Boundary terms in a cluster bound for the Hubbard model on the tetragonal lattice at n = 1/3

Spin-½ electrons move on an infinite three-dimensional lattice. The bond vectors, in the lattice basis, are of two types:
  α (in the layers): (1,0,0), (0,1,0), with t = 1
  β (between layers): (0,0,1), with t = 0.5
Each site has six bonds.

  H = −Σ_bonds t T_ij + Σ_sites U d_i,

with T_ij = Σ_σ (c†_iσ c_jσ + h.c.), n_i = n_i↑ + n_i↓ and d_i = n_i↑ n_i↓. Here U = 4. There are n = 1/3 electrons per site, and e is the ground-state energy per site.

Take the cluster 000 001 010 011 100 110, with sites numbered 1 to 6 in that order. Sites are named by position, so 100 is the site at (1,0,0). Which equalities between the means of equivalent operators raise its lower bound on e most, starting from equal weights?

Bounds are rounded outwards (lower ones down, upper ones up). Gaps and percentages come from the printed numbers.

Averaging a ground state over the lattice's symmetries keeps its energy and gives equivalent terms equal means. So if a cluster operator h has the same total coefficient, for each type of term, as one cell of H − μ Σ n_i, then e − (1/3)μ = ⟨h⟩, which is at least the lowest level λ of h over all sectors of particle number and Sᶻ. Each bound has its own best μ, and a cluster's means refer to a mixture of the lowest states of h with the right density. The cluster has the bonds α 13 15 24 36 56, β 12 34. Equal weights give
  h = −0.4(T_13 + T_15 + T_24 + T_36 + T_56) − 0.25(T_12 + T_34) + (2/3)(d_1 + d_2 + d_3 + d_4 + d_5 + d_6) − μ[(1/6)(n_1 + n_2 + n_3 + n_4 + n_5 + n_6)],
and e ≥ −1.6426 at μ ≈ −3.33. The largest sector has 400 states. Some of the means that should agree are (uncertified)
  d_1 0.036, d_2 0.003, d_5 0.017;
  T_13 0.922, T_15 0.804, T_24 0.353, T_56 0.701;
  n_1 0.468, n_2 0.177, n_5 0.354.

Upper bounds come from trial states. Uncorrelated sites, filled at random so as to minimize just the on-site terms, have energy 0. A Hartree–Fock state with no appreciable local spins and about equal densities on all sites gives e ≤ −0.9539. Separate rods holding 5/9 of the bonds, in matrix-product states of bond dimension 20, give e ≤ −0.8115. A gap is the distance from a lower bound to −0.9539, relative to the energy 0.9539 gained over the uncorrelated sites.

If operators F and G are equivalent in the lattice, a multiple of F − G may be added to h, and the best one forces ⟨F⟩ = ⟨G⟩. Below, operators are averaged over the permutations generated by (1 3)(2 4)(5 6). We write X_ij = Σ_σ (c†_iσ c_jσ + h.c.) n_i,−σ, Y_ij = Σ_σ (c†_iσ c_jσ + h.c.)(n_i,−σ − n_j,−σ)² and R_kij = c†_k↑ c†_k↓ (c_i↓ c_j↑ + c_j↓ c_i↑) + h.c. For the five types of operator whose means disagree most, among simple ones on up to three orbitals, imposing just the most violated relation gives
  T_13 − T_24, with mean 0.569: e ≥ −1.5897;
  Y_13 − Y_24, with mean 0.340: e ≥ −1.5931;
  n_1 − n_2, with mean 0.291: e ≥ −1.5890;
  X_13 − X_24, with mean 0.170: e ≥ −1.5931;
  n_1 n_3 − n_2 n_4, with mean 0.112: e ≥ −1.6033.
Each step below makes such trials and keeps the best, reoptimizing all coefficients. An arrow is a translation, and ~ another symmetry.
step | F | G | their sites | ⟨F⟩, ⟨G⟩ before | both after | lower bound | its rise as a share of the starting gap
1 | n_1 | n_2 | 000 → 001 | 0.468, 0.177 | 0.345 | −1.5890 | 7.8%
2 | Y_13 | Y_56 | 000 010 → 100 110 | 0.193, 0.117 | 0.165 | −1.5862 | 0.4%
3 | Y_15 | Y_24 | 000 100 ~ 001 011 | 0.165, 0.119 | 0.159 | −1.5841 | 0.3%
4 | n_1 T_34 | n_5 T_12 | 000 010 011 ~ 100 000 001 | 0.127, 0.111 | 0.118 | −1.5833 | 0.1%
5 | R_236 | R_524 | 001 010 110 ~ 100 001 011 | 0.085, 0.079 | 0.083 | −1.5831 | 0.03%

Steps 2, 3, 4 and 5 bring in operators that h did not contain. Rounded to three decimals, the final certificate, at μ = −3.333, adds to h
  0.202(n_1 − n_2) + 0.071(Y_13 − Y_56) + 0.137(Y_15 − Y_24) + 0.129(n_1 T_34 − n_5 T_12) + 0.069(R_236 − R_524).
With 0, 1, 2, … electrons the lowest levels are about 0.00, −0.29, −0.472, −0.38, −0.27, 0.53, 1.34, 2.43, 3.55, 5.04, 6.55, 8.53, 10.67. The proved minimum gives e ≥ −0.4721 − 3.333 × 1/3 = −1.5831.

Optimizing the weights of H's terms imposes 7 relations and gives −1.5830. Whole families, with S_i the spin at i, P_ij = c†_i↑ c†_i↓ c_j↓ c_j↑ + h.c. and S_ij = ½ c†_i σ c_j + h.c. (σ being the Pauli matrices), add to that:
family | more relations | lower bound | share of that gap closed
+ n_k T_ij | 17 | −1.5826 | 0.1%
+ T_ij | 1 | −1.5826 | 0.1%
+ n_i n_j | 4 | −1.5826 | 0.1%
+ S_i·S_j | 4 | −1.5826 | 0.1%
+ X_ij | 10 | −1.5826 | 0.1%
+ Y_ij | 4 | −1.5826 | 0.1%
+ S_k·S_ij | 17 | −1.5826 | 0.1%
+ R_kij | 17 | −1.5826 | 0.1%
+ the families on up to two orbitals together | 41 | −1.5826 | 0.1%
The single families' largest mismatches at the optimized weights are n_1 T_46 0.132 against n_5 T_23 0.125; T_25 0.658 against T_14 0.654; n_1 n_4 0.065 against n_2 n_5 0.059; S_2·S_5 −0.044 against S_1·S_4 −0.049; X_14 0.090 against X_25 0.085; Y_14 0.180 against Y_25 0.171; S_5·S_23 −0.094 against S_1·S_46 −0.099; R_123 0.090 against R_125 0.085.
The families P_ij, n_i d_j, d_i d_j, d_k T_ij, n_k n_i n_j, n_k S_i·S_j and d_k S_i·S_j, with 74 relations in all, gain next to nothing alone and have no row. The last row took 0.4 s from a warm start, and the five chosen relations reach 99.2% of its gain over their starting point.

The gap 0.6287 of the best bound splits among the terms of H by the difference of their uncertified means:
term | coefficient per site | mean in the bound | in the best trial state | part of the gap
d_i | 4 | 0.01571 | 0.02778 | 0.0483
T_ij on α bonds | −2 | 0.65852 | 0.47943 | 0.3582
T_ij on β bonds | −0.5 | 0.65678 | 0.21245 | 0.2222

Result: −1.5826 ≤ e ≤ −0.9539, a gap of 66%. The lower bound comes from adding the family n_k T_ij, by a separate certificate that is not shown.